29 free fermions in a polyomino of 13 squares

· · A · B
C D E F G
H I J · ·
K · L M ·

A to M are unit squares. Spinless fermions fill the lowest 29 levels λₙ of the continuum −∇² in their union, which has hard walls. Bound each level and the total energy. Which level is sin πx sin πy?

Bounds are rounded outwards (lower ones down, upper ones up). Gaps and percentages come from the printed bounds.

With area 13, the Li–Yau bound on the sum is 2π×29²/13 ≥ 406.4. Cutting the region into rectangles, and freeing each side that isn't entirely wall, lowers every level. A rectangle's levels are π² times the sum of (half-waves/length)² along x and y:

piece | size | hard on | levels/π²
A | 1×1 | left, right, top | 1 + (1/2)² = 5/4; too high: 1 + (3/2)² = 13/4
BG | 1×2 | right, bottom, top | (1/2)² + (1/2)² = 1/2; (1/2)² + 1 = 5/4; (1/2)² + (3/2)² = 5/2; (3/2)² + (1/2)² = 5/2; too high: (3/2)² + 1 = 13/4
CDHI | 2×2 | left, top | (1/4)² + (1/4)² = 1/8; (1/4)² + (3/4)² = 5/8; (3/4)² + (1/4)² = 5/8; (3/4)² + (3/4)² = 9/8; (1/4)² + (5/4)² = 13/8; (5/4)² + (1/4)² = 13/8; (3/4)² + (5/4)² = 17/8; (5/4)² + (3/4)² = 17/8; (1/4)² + (7/4)² = 25/8; (5/4)² + (5/4)² = 25/8; (7/4)² + (1/4)² = 25/8; too high: (3/4)² + (7/4)² = 29/8
EJL | 1×3 | bottom | 0 + (1/6)² = 1/36; 0 + (1/2)² = 1/4; 0 + (5/6)² = 25/36; 1 + (1/6)² = 37/36; 1 + (1/2)² = 5/4; 0 + (7/6)² = 49/36; 1 + (5/6)² = 61/36; 0 + (3/2)² = 9/4; 1 + (7/6)² = 85/36; too high: 1 + (3/2)² = 13/4
F | 1×1 | bottom, top | 0 + 1 = 1; 1 + 1 = 2; too high: 0 + 2² = 4
K | 1×1 | left, right, bottom | 1 + (1/2)² = 5/4; too high: 1 + (3/2)² = 13/4
M | 1×1 | right, bottom, top | (1/2)² + 1 = 5/4; too high: (3/2)² + 1 = 13/4

Hard partitions raise every level:

piece | size | levels/π²
A, F, K | 1×1 | 1 + 1 = 2; 1 + 2² = 5; 2² + 1 = 5; too high: 2² + 2² = 8
BG | 1×2 | 1 + (1/2)² = 5/4; 1 + 1 = 2; 1 + (3/2)² = 13/4; 2² + (1/2)² = 17/4; 1 + 2² = 5; 2² + 1 = 5; too high: 2² + (3/2)² = 25/4
CDEHIJ | 3×2 | (1/3)² + (1/2)² = 13/36; (2/3)² + (1/2)² = 25/36; (1/3)² + 1 = 10/9; 1 + (1/2)² = 5/4; (2/3)² + 1 = 13/9; 1 + 1 = 2; (4/3)² + (1/2)² = 73/36; (1/3)² + (3/2)² = 85/36; (2/3)² + (3/2)² = 97/36; (4/3)² + 1 = 25/9; (5/3)² + (1/2)² = 109/36; 1 + (3/2)² = 13/4; (5/3)² + 1 = 34/9; (4/3)² + (3/2)² = 145/36; (1/3)² + 2² = 37/9; 2² + (1/2)² = 17/4; (2/3)² + 2² = 40/9; 1 + 2² = 5; 2² + 1 = 5; too high: (5/3)² + (3/2)² = 181/36
LM | 2×1 | (1/2)² + 1 = 5/4; 1 + 1 = 2; (3/2)² + 1 = 13/4; (1/2)² + 2² = 17/4; 1 + 2² = 5; 2² + 1 = 5; too high: (3/2)² + 2² = 25/4

Crouzeix–Raviart levels μₙ on triangles of diameter at most h give 1/λₙ ≤ 1/μₙ + (0.1893h)² (Liu). This proves λ₃₄ ≥ 44.5, which lets the Lehmann–Goerisch method turn 33 piecewise polynomial Ritz functions into lower bounds. Level by level, there are four lower bounds and two upper ones:

n | ≥ cut | ≥ enclosing 5×4 box | ≥ Liu | ≥ Lehmann | ≤ Ritz | ≤ partitioned
1 | 0.27 | 1.01 | 3.20 | 3.2240 | 3.2241 | 3.57
2 | 1.23 | 2.19 | 5.73 | 5.7798 | 5.7800 | 6.86
3 | 2.46 | 2.86 | 8.21 | 8.3081 | 8.3083 | 10.97
4 | 4.93 | 4.04 | 9.27 | 9.3574 | 9.3575 | 12.34
5 | 6.16 | 4.16 | 9.83 | 9.9202 | 9.9203 | 12.34
6 | 6.16 | 5.94 | 10.40 | 10.4896 | 10.4897 | 12.34
7 | 6.85 | 6.02 | 12.39 | 12.4801 | 12.4803 | 14.26
8 | 9.86 | 6.93 | 13.32 | 13.4155 | 13.4156 | 19.74
9 | 10.14 | 7.13 | 14.14 | 14.2420 | 14.2421 | 19.74
10 | 11.10 | 8.78 | 15.46 | 15.5841 | 15.5842 | 19.74
11 | 12.33 | 9.10 | 17.03 | 17.1642 | 17.1643 | 19.74
12 | 12.33 | 10.26 | 17.20 | 17.3226 | 17.3227 | 19.74
13 | 12.33 | 10.48 | 19.60 | 19.7392 | 19.7393 | 19.74
14 | 12.33 | 11.44 | 19.60 | 19.7750 | 19.7751 | 20.02
15 | 12.33 | 11.86 | 21.43 | 21.6795 | 21.6797 | 23.31
16 | 13.43 | 12.33 | 23.09 | 23.3275 | 23.3277 | 26.60
17 | 16.03 | 13.42 | 23.31 | 23.5842 | 23.5844 | 27.42
18 | 16.03 | 14.82 | 26.31 | 26.6098 | 26.6100 | 29.89
19 | 16.72 | 15.42 | 27.44 | 27.7606 | 27.7610 | 32.08
20 | 19.73 | 15.81 | 28.96 | 29.3668 | 29.3671 | 32.08
21 | 20.97 | 16.18 | 29.10 | 29.5214 | 29.5218 | 32.08
22 | 20.97 | 16.67 | 30.70 | 31.1591 | 31.1597 | 37.29
23 | 22.20 | 17.00 | 31.17 | 31.6416 | 31.6422 | 39.76
24 | 23.30 | 18.97 | 32.02 | 32.5492 | 32.5500 | 40.58
25 | 24.67 | 19.73 | 33.53 | 34.0813 | 34.0823 | 41.95
26 | 24.67 | 19.76 | 35.84 | 36.4252 | 36.4275 | 41.95
27 | 30.84 | 19.96 | 37.27 | 37.9591 | 37.9614 | 41.95
28 | 30.84 | 21.73 | 37.89 | 38.7255 | 38.7279 | 43.87
29 | 30.84 | 21.81 | 39.19 | 39.9684 | 39.9740 | 49.35

Below, bracketing sums the cut and partitioned columns, and the finer Liu row and the last row sum theirs. The other rows are separate runs. Rows with a polynomial degree use Lehmann–Goerisch and Ritz, on meshes that are plain or graded towards the re-entrant corners. Liu's totals are compared with the last upper bound.

method | size | total ≥ | total ≤ | gap/upper | time
bracketing | 7 and 6 pieces | 432 | 752 | 43% | –
Liu, h = 0.35 | 576 edges | 538.1 | – | 16% | 0.1 s
Liu, h = 0.088 | 9792 edges | 632.6 | – | 1.3% | 1.6 s
degree 2 | 161 functions | no bound, as Ritz value 33 is 47.79 | 684.4 | – | 10 ms
degree 3 | 397 functions | 599 | 645 | 7.1% | 50 ms
degree 3, graded | 1111 functions | 621 | 643 | 3.4% | 0.1 s
degree 5, graded | 5241 functions | 641.161 | 641.181 | 0.0031% | 0.6 s

The function sin πx sin πy vanishes on every grid line, so 2π² = 19.739… is an exact level. Only the enclosure of λ₁₃ contains it, so it is that level, and simple. It has 13 nodal domains, which is all that Courant's theorem allows.